Band bottom of a rectangular array of quantum dots with plane group pm

A particle in the infinite continuum has H = −∇²/(4π²) + V. The cell is spanned by perpendicular vectors of lengths 1 and 1.25. With centres in fractional coordinates, V = −2.5 in a disc of radius 0.18 centred at (1/2, 0.1); V = −5 in discs of radius 0.14 centred at (1/4, 3/4) and (3/4, 3/4); and V = 0 elsewhere. Bound its least energy E₀.

Bounds are rounded outwards (lower ones down, upper ones up), and each term in a sum's upper bound is rounded up. Percentage widths come from the printed numbers.

The discs fill f = π×0.18²/1.25 ≈ 0.08143 and 2×π×0.14²/1.25 ≈ 0.09852 of the cell. So ⟨V⟩ ≈ −0.6962, its variance is σ² ≈ 2.487, and −5 ≤ E₀ ≤ −0.69. Wave vectors are listed in the reciprocal basis, so exp(2πi G·r) is periodic for integers G = (h, j), and |G|² = h² + 0.64j². The ground state is periodic, and every wave but the constant has kinetic energy t = |G|² ≥ 0.64. Temple's bound fails, since 0.64 − 5 doesn't exceed ⟨V⟩. Capping all those t at 0.64 lowers H to 0.64 + V minus 0.64 times the projector on the constant. So E is a lower bound if 0.64 + V − E is positive, with harmonic mean at least 0.64. At E = −4.44 that mean is 1/(0.08143/2.58 + 0.09852/0.08 + 0.82005/5.08) ≈ 0.702.

The Fourier coefficients are V(G) = Σ V f F S, where F = 2J₁(x)/x at x = 2π|G| × radius, and S is the mean of exp(−2πi G·r) over the centres. Let w sum |V(G)|² over a set of equivalent G, so that by Parseval the w total σ². Off the constant, H ≥ t − 5, so by the Schur complement any E below −4.36 with Σ w/(t − 5 − E) ≤ ⟨V⟩ − E is a lower bound. Try E = −4.46, with F and w calculated from unrounded values:

G | count | t | x | F | S | w | w/(t − 0.54) ≤
(0, 1) | 2 | 0.64 | 0.90, 0.70 | 0.901, 0.939 | 0.809 − 0.588i, i | 0.2960 | 2.960
(1, 0) | 2 | 1 | 1.13, 0.88 | 0.848, 0.906 | −1, 0 | 0.0597 | 0.130
(1, 1) | 4 | 1.64 | 1.45, 1.13 | 0.760, 0.850 | −0.809 + 0.588i, 0 | 0.0957 | 0.087
(0, 2) | 2 | 2.56 | 1.81, 1.41 | 0.643, 0.772 | 0.309 − 0.951i, −1 | 0.2620 | 0.130
(1, 2) | 4 | 3.56 | 2.13, 1.66 | 0.529, 0.693 | −0.309 + 0.951i, 0 | 0.0464 | 0.016
(2, 0) | 2 | 4 | 2.26, 1.76 | 0.483, 0.660 | 1, −1 | 0.103 | 0.030
(2, 1) | 4 | 4.64 | 2.44, 1.89 | 0.421, 0.614 | 0.809 − 0.588i, −i | 0.5163 | 0.126
(0, 3) | 2 | 5.76 | 2.71, 2.11 | 0.322, 0.537 | −0.309 − 0.951i, −i | 0.2147 | 0.042

The remaining 0.893, or 36% of σ², has t ≥ 6.56 and adds at most 0.149. The total, 3.670, is under ⟨V⟩ − E ≥ 3.763, so E₀ ≥ −4.46, which is worse than −4.44.

Now keep all waves below t = Λ, and write [g] for a function's matrix in them. Schur's bound subtracts ([V²] − [V]²)/(Λ − 5 − E) from [V]. Capping the kinetic energy at Λ replaces [V] by [1/(Λ + V − E)]⁻¹ − Λ + E, since a positive g is at least [1/g]⁻¹. Either way, E is a lower bound if t plus that matrix has no eigenvalue below E.

waves | Λ | Ritz (upper) | Schur | capped | width/(⟨V⟩ − E₀) | time
1 | 0.640 | −0.69 | −4.95 | −4.44 | 258% | 5 ms
9 | 2.56 | −1.10 | −4.27 | −3.27 | 149% | 7 ms
23 | 6.56 | −1.82 | −2.80 | −2.40 | 40% | 8 ms
71 | 18.6 | −2.129 | −2.215 | −2.202 | 5.0% | 21 ms
199 | 51.6 | −2.145 | −2.162 | −2.161 | 1.1% | 0.2 s
603 | 153 | −2.1487 | −2.1521 | −2.1521 | 0.23% | 2.4 s

So −2.1521 ≤ E₀ ≤ −2.1487. From 71 waves on, the width falls about as Λ^−1.5. The Ritz state has kinetic energy 1.3, and 0.49% and 69% of its weight in the two sets of discs, which fill 8.1% and 9.9%.

Second-order perturbation theory has Σw/t ≈ 0.463 + 0.060 + 0.058 + 0.102 + 0.013 + 0.026 + 0.111 + 0.037, plus at most 0.137. Its energy, in [−1.71, −1.56], is provably too high.

At other strengths:

V scaled by | ⟨V⟩ | capped, one wave | E₀ from 199 waves
−1 | 0.70 | 0.09 | [0.270, 0.272]
0.25 | −0.17 | −0.73 | [−0.248, −0.246]
1 | −0.70 | −4.44 | [−2.161, −2.145]
4 | −2.78 | −19.43 | [−15.43, −15.29]